Two-electron density-matrix bounds for vinylene carbonate (C₃H₂O₃) with C1–O1 at 2 Å, (10e, 10o)

The model geometry is planar C2v, with these bond lengths in Å: C1–O1 1.19; C1–O2, C1–O3 1.36; C2–O2, C3–O3 1.36; C2–C3 1.33; C2–H1, C3–H2 1.07. Angles: O3–C1–O2 108°, H1–C2–O2 118°. From there C1–O1 is set to 2 Å, the pieces moving rigidly. H is the Coulomb Hamiltonian of 10 electrons in the 10 natural orbitals of a ¹A₁ CASSCF/6-31G solution, with 17 inner orbitals (9 a₁, 1 a₂, 1 b₁, 6 b₂) kept full. This finite model is defined by its integrals in double precision, and its lower bounds say nothing about the continuum.

Orbitals (C2v labels; main atomic weights):
1 (a₁): σ(C2–O2, C3–O3); O2/O3 2p 58%, C2/C3 2p 32%
2 (b₂): σ(C2–O2, C3–O3); O2/O3 2p 63%, C2/C3 2p 21%
3 (b₁): π(C2–C3); C2/C3 2p 96%
4 (a₁): σ(C1–O1); O1 2p 39%, C1 2p 33%
5 (b₁): π(C1–O1); O1 2p 79%, C1 2p 20%
6 (b₁): π*(C–O); C1 2p 61%, O1 2p 21%
7 (a₁): σ*(C1–O1); O1 2p 60%, C1 2p 18%
8 (a₂): π*(C2–C3); C2/C3 2p 94%
9 (a₁): σ*(C2–O2, C3–O3); C2/C3 2p 39%, O2/O3 2p 29%
10 (b₂): σ*(C2–O2, C3–O3); C2/C3 2p 43%, O2/O3 2p 23%, C2/C3 2s 19%

The determinant Φ with occupations |2222200000⟩ lies at −338.8633 hartree. E is H's lowest singlet eigenvalue, in millihartree (mEh) from there, and −E will be called the correlation energy. How closely does each positivity condition bound E, and what does it forbid?

Energy bounds are rounded outwards (lower ones down, upper ones up). The gaps and percentages that follow come from the printed numbers, and are rounded down where marked ≥.

⟨H⟩ is linear in the one- and two-electron density matrices (the moments), so its minimum under conditions that every state obeys is a lower bound, here certified in interval arithmetic. The minimizing moments are called the optimum. With annihilators a, occupations n = a†a and their total N, ⟨B†B⟩ ≥ 0 for any linear combination B of monomials aa (D), a†a† (Q) or a†a (G). For aaa (T1) or a†aa (T2), the three-electron terms cancel in ⟨B†B + BB†⟩ ≥ 0. The moments are spin-invariant, and obey the sum rules ⟨X(N − 10)⟩ = ⟨XS_z⟩ = 0 for X = 1 or a†a. So the 10 electrons form 15 singlet and 30 triplet pairs, as do the 10 holes. The 737 distinct moments fill blocks of these sizes.
operators | A₁ | A₂ | B₁ | B₂
D, Q, spin 0 | 20 | 10 | 14 | 11
D, Q, spin 1 | 10 | 10 | 14 | 11
G, spin 0 | 30 | 20 | 28 | 22
G, spin 1 | 30 | 20 | 28 | 22
T1, spin 1/2 | 88 | 77 | 87 | 78
T1, spin 3/2 | 26 | 34 | 30 | 30
T2, spin 1/2 | 268 | 232 | 264 | 236
T2, spin 3/2 | 114 | 111 | 117 | 108

H couples Φ by V = 282 mEh to a function with occupations |2221111000⟩ that lies Δ = 769 above it, so those two alone reach about Δ/2 − √(V² + Δ²/4) = −92. Full CI (4,960 ¹A₁ functions) gives a state Ψ with the leading weights |2222200000⟩ 0.752, |2221111000⟩ 0.079, |2222020000⟩ 0.037, |2202200200⟩ 0.032, |2220202000⟩ 0.030, |2220022000⟩ 0.012 and occupations 1.981, 1.980, 1.915, 1.797, 1.762, 0.226, 0.215, 0.085, 0.021, 0.018. Ψ proves E ≤ −230.26 and is numerically exact, so a lower bound's gap to that is its own slack. Among cheaper upper bounds, CISD (100 functions) gives −188, CISDT (526 functions) gives −200 and CISDTQ (1,703 functions) gives −226.1.

In the ladder, Pauli caps each spin orbital at one electron. An eigenvalue is the least value of a condition's mean square over B with coefficients of norm 1, and the last column has those below −10⁻⁵ of the next two conditions, at each optimum.
conditions | E ≥ | gap | gap over −E | seconds | eigenvalues
D | −6557 | 6326.74 | 2748% | 0.3 | Q −4.0, G −20
D+Pauli | −5560 | 5329.74 | 2315% | 0.3 | Q −1.0, G −7.9
DQ | −2438 | 2207.74 | 959% | 0.3 | G −4.0, T1 −0.50
DG | −264.5 | 34.24 | 15% | 0.4 | Q −0.073, T1 −0.074
DQG | −256.0 | 25.74 | 11% | 0.4 | T1 −0.034, T2 −0.048
DQG+T1 | −239.32 | 9.06 | 3.9% | 0.9 | T2 −0.0080
DQG+T2 | −232.98 | 2.72 | 1.2% | 7.4 | T1 −0.00029
DQG+T1+T2 | −232.96 | 2.70 | 1.2% | 8.1 | –

D alone lets orbital 1 [σ(C2–O2, C3–O3)] hold 4.87 electrons, and Pauli closes 16% of the D gap.

The D+Pauli optimum violates Q, for example on orbitals 1, 2 [σ(C2–O2, C3–O3)]. For B = a†₁↑a†₂↓, B†B = (1−n₁↑)(1−n₂↓) = 1 − n₁↑ − n₂↓ + n₁↑n₂↓ has the mean 0.004 in Ψ, but −0.969 in that optimum. In all, Q closes 59% of the D+Pauli gap. Imposing this inequality alone gives E ≥ −5368, or 6.1% of the gain from Q. All of Q on these 2 orbitals gives E ≥ −4701, or 28% of that gain.

The DQ optimum violates G, for example on orbitals 3 [π(C2–C3)] and 6 [π*(C–O)]. For B = a†₃↑a₆↓, B†B = (1−n₃↑)n₆↓ = n₆↓ − n₃↑n₆↓ has the mean 0.005 in Ψ, but −1.301 in that optimum. In all, G closes 99% of the DQ gap. Imposing this inequality alone gives E ≥ −2434, or 0.2% of the gain from G. All of G on these 2 orbitals gives E ≥ −2433, or 0.2% of that gain.

The DG optimum violates Q, for example on orbitals 4 [σ(C1–O1)] and 7 [σ*(C1–O1)]. For B = a†₄↑a†₇↑, B†B = (1−n₄↑)(1−n₇↑) = 1 − n₄↑ − n₇↑ + n₄↑n₇↑ has the mean 0.014 in Ψ, but −0.009 in that optimum. In all, Q closes 25% of the DG gap. Imposing this inequality alone gives E ≥ −264.0, or 5.9% of the gain from Q. All of Q on these 2 orbitals gives E ≥ −263.7, or 9.4% of that gain.

The DQG optimum violates T1, for example on orbitals 4 [σ(C1–O1)], 5 [π(C1–O1)], 6 [π*(C–O)] and 7 [σ*(C1–O1)]. Take B₁ = a₇↓a₅↑a₄↑ and B₂ = a₆↑a₅↓a₅↑ (braces are anticommutators).
rounded mean of | Ψ | DQG
{B₁†, B₁} = n₄↑n₅↑n₇↓ + (1−n₄↑)(1−n₅↑)(1−n₇↓) = 1 − n₄↑ − n₅↑ − n₇↓ + n₄↑n₅↑ + n₄↑n₇↓ + n₅↑n₇↓ | 0.014 | 0.008
{B₂†, B₂} = n₅↑n₅↓n₆↑ + (1−n₅↑)(1−n₅↓)(1−n₆↑) | 0.012 | −0.004
{B₁†, B₂} = −[n₅↑ + (1−n₅↑)]a†₄↑a†₇↓a₆↑a₅↓ = −a†₄↑a†₇↓a₆↑a₅↓ | 0.009 | 0.014
The last column's −0.004 for B₂ is already impossible, and the cross term makes it worse. For B = B₁ − B₂, ⟨B†B + BB†⟩ = 0.008 − 0.004 − 2×0.014 = −0.024, against 0.008 in Ψ. In all, T1 closes 65% of the DQG gap. Imposing this 2×2 block alone gives E ≥ −255.2, or 4.8% of the gain from T1. All of T1 on these 4 orbitals gives E ≥ −250.4, or 34% of that gain.

The DQG optimum violates T2, for example on orbitals 4 [σ(C1–O1)], 5 [π(C1–O1)] and 6 [π*(C–O)]. Take B₁ = a†₆↓a₆↑a₅↑ and B₂ = a†₄↓a₅↑a₄↑.
rounded mean of | Ψ | DQG
{B₁†, B₁} = n₅↑n₆↑(1−n₆↓) + (1−n₅↑)(1−n₆↑)n₆↓ = n₆↓ + n₅↑n₆↑ − n₅↑n₆↓ − n₆↑n₆↓ | 0.021 | 0.010
{B₂†, B₂} = n₄↑(1−n₄↓)n₅↑ + (1−n₄↑)n₄↓(1−n₅↑) | 0.014 | 0.004
{B₁†, B₂} = −[n₅↑ + (1−n₅↑)]a†₄↓a†₆↑a₆↓a₄↑ = −a†₄↓a†₆↑a₆↓a₄↑ | −0.013 | −0.020
In the last column the cross term's size exceeds the Cauchy–Schwarz limit √(0.010×0.004) = 0.006. For B = B₁ + B₂, ⟨B†B + BB†⟩ = 0.010 + 0.004 − 2×0.020 = −0.026, against 0.009 in Ψ. In all, T2 closes 89% of the DQG gap. Imposing this 2×2 block alone gives E ≥ −255.5, or 2.2% of the gain from T2. All of T2 on these 3 orbitals gives E ≥ −254.8, or 5.2% of that gain.

T2 closes 70% of the DQG+T1 gap. Its eigenvalue −0.0080 at that optimum belongs to B = 0.52 n₄↑a₇↑ − 0.32 a†₄↓a₇↓a₄↑ − 0.24 a†₇↓a₄↓a₄↑ + 0.21 a†₆↓a₅↓a₄↑ + 0.21 n₄↓a₇↑ + …

The optima's moments, here and above, are uncertified. In this selection, n with no arrow counts both spins, and S is an orbital's spin.
rounded mean of | Ψ | DQG+T1+T2 | DQG+T1 | DQG | DQ
n₁ | 1.981 | 1.981 | 1.979 | 1.977 | 1.000
n₂ | 1.980 | 1.980 | 1.978 | 1.976 | 1.000
n₃ | 1.915 | 1.914 | 1.909 | 1.902 | 1.000
n₄ | 1.797 | 1.786 | 1.786 | 1.781 | 1.000
n₅ | 1.762 | 1.752 | 1.755 | 1.728 | 1.000
n₆ | 0.226 | 0.237 | 0.233 | 0.247 | 1.000
n₇ | 0.215 | 0.225 | 0.230 | 0.247 | 1.000
n₈ | 0.085 | 0.086 | 0.087 | 0.094 | 1.000
n₉ | 0.021 | 0.022 | 0.025 | 0.026 | 1.000
n₁₀ | 0.018 | 0.018 | 0.018 | 0.021 | 1.000
a†₆↑a†₆↓a₅↓a₅↑ | −0.199 | −0.203 | −0.196 | −0.197 | 0.011
a†₈↑a†₈↓a₃↓a₃↑ | −0.196 | −0.196 | −0.196 | −0.200 | −0.002
a†₇↑a†₇↓a₄↓a₄↑ | −0.184 | −0.194 | −0.201 | −0.220 | −0.036
S₄·S₅ | −0.051 | −0.053 | −0.051 | −0.055 | 0.008
S₄·S₇ | −0.040 | −0.040 | −0.050 | −0.047 | 0.024

So −232.96 ≤ E ≤ −230.26. CISD provably holds at least 188/256.0 ≥ 73.4% of the correlation energy by DQG, and 188/232.96 ≥ 80.7% by DQG+T1+T2.